The one-dimensional soft-Coulomb model of H₃

Three electrons on a continuous line repel by w(r) = 1/√(r² + 0.25), in atomic units. Fixed nuclei of charges 1, 1 and 1 at x = −4, 0 and 4 attract each with v(x) = −1/√((x + 4)² + 0.25) − 1/√(x² + 0.25) − 1/√((x − 4)² + 0.25). E is the lowest doublet, and E′ the second doublet. Nuclear repulsion is not included.

Bounds, including those on v, orbital energies and Onsager's cost, are rounded outwards (lower ones down, upper ones up). Gaps come from the printed numbers.

Cutting the line at ±10 with Neumann conditions can only lower E, and v ≥ −0.338 outside. With one, two or three electrons out there, their repulsion dropped and the rest bounded as below, the energy is at least −3.037 − 0.338 = −3.375, −1.701 − 2 × 0.338 = −2.377 or −3 × 0.338 = −1.014. So a lower bound for |x| < 10 holds on the whole line, up to −3.375.

At the nuclei, v(0) = −1/√16.25 − 2 − 1/√16.25 = −2.496 and v(4) = −1/√64.25 − 1/√16.25 − 2 = −2.373. Inside the cuts, orbitals 1 to 5 have energies of at least −1.701, −1.567, −1.549, −0.902, −0.698. Dropping w gives E ≥ −2 × 1.701 − 1.567 = −4.969.

Onsager: w is positive definite, so the three electrons with countercharges 0.7, 0.7 and 0.7 at −4, 0 and 4 have energy ≥ 0, self-terms included. In place of their repulsion, v becomes −0.3/√((x + 4)² + 0.25) − 0.3/√(x² + 0.25) − 0.3/√((x − 4)² + 0.25), at a cost of ½(3 + 0.7² + 0.7² + 0.7²)w(0) + 0.98w(4) + 0.49w(8) ≤ 4.775. The new levels inside the cuts give E ≥ −2 × 0.458 − 0.379 − 4.775 = −6.070, worse than dropping w.

A preliminary trial state gives E ≤ −4.14. Bazley's inequality w ≥ P[P(w + c)⁻¹P]⁻¹P − c holds for any projection P and shift c > 0. If P keeps the orbital products with energy under the cutoff −4.14 + 3c, all others stay at or above −4.14, and a finite matrix gives the bound. Projected singly, the pairs in the orbitals (1,1,2), even or odd under exchange, would trade means for harmonic means:
pair | number | ⟨w⟩ | 1/⟨1/(w + 0.1)⟩ − 0.1
(1,1) even | 1 | 1.062 | 0.743
(1,2) odd | 1.5 | 0.315 − 0.048 ≈ 0.267 | 0.244
(1,2) even | 0.5 | 0.315 + 0.048 ≈ 0.363 | 0.286
First order is about −4.969 + 1.062 + 1.5 × 0.267 + 0.5 × 0.363 ≈ −3.325. The cutoff −3.84 keeps 23 doublets and gives −4.152. The best trial state's main configurations in the first eight orbitals have these uncertified weights.
orbitals | energy | in that matrix's lowest state | in the best trial state
(1,2,3) | −1.701 − 1.567 − 1.549 = −4.817 | 0.7643 | 0.7644
(1,1,2) | −2 × 1.701 − 1.567 = −4.969 | 0.1508 | 0.1466
(2,3,3) | −1.567 − 2 × 1.549 = −4.665 | 0.0677 | 0.0687
(1,3,4) | −1.701 − 1.549 − 0.902 = −4.152 | 0.0092 | 0.0092
(1,2,5) | −1.701 − 1.567 − 0.698 = −3.966 | 0.0054 | 0.0059
(1,1,4) | −2 × 1.701 − 0.902 = −4.304 | 0.0017 | 0.0018
(2,3,5) | −1.567 − 1.549 − 0.698 = −3.814 | left out | 0.0010
all others | – | 0.0009 | 0.0024

Rayleigh–Ritz with walls at ±10 gives upper bounds, and gaps are relative to w's effect, 0.822.
c | cutoff | Neumann states | lower | upper | gap | time
0.1 | −3.84 | 23 | −4.1514 | −4.1422 | 1.1% | 40 ms
0.3 | −3.24 | 70 | −4.1481 | −4.1461 | 0.24% | 50 ms
0.7 | −2.04 | 249 | −4.14704 | −4.14682 | 0.027% | 0.095 s
1.5 | 0.36 | 999 | −4.146927 | −4.146878 | 0.0060% | 0.65 s
At the fixed cutoff −2.04, c = 0.035 gives −4.14728, c = 0.35 gives −4.14711, c = 0.7 gives −4.14704 and c = 0.77 gives only the omitted states' −2.04 − 3 × 0.77 = −4.35. Altogether −4.146927 ≤ E ≤ −4.146878.

The same method encloses the other state.
state | bound without w (inside the cuts) | main orbitals and weight | lower | upper | minus E
second doublet | −4.951 | (1,2,2), 47% | −4.144334 | −4.144275 | [0.002544, 0.002652]

Moving the three nuclei gives:
spacings | nuclear repulsion | that plus E | E′ − E
3, 3 | 2w(3) + w(6) = 0.8237 | [−3.5370, −3.5359] | [0.0239, 0.0262]
3.5, 3.5 | 2w(3.5) + w(7) = 0.7082 | [−3.52754, −3.52720] | [0.00792, 0.00865]
4, 4 | 2w(4) + w(8) = 0.6208955 | [−3.526032, −3.525982] | [0.002544, 0.002652]
4.5, 4.5 | 2w(4.5) + w(9) = 0.5527 | [−3.52654, −3.52650] | [0.00074, 0.00083]
5.5, 5.5 | 2w(5.5) + w(11) = 0.4530 | [−3.52769, −3.52767] | [0.00003, 0.00009]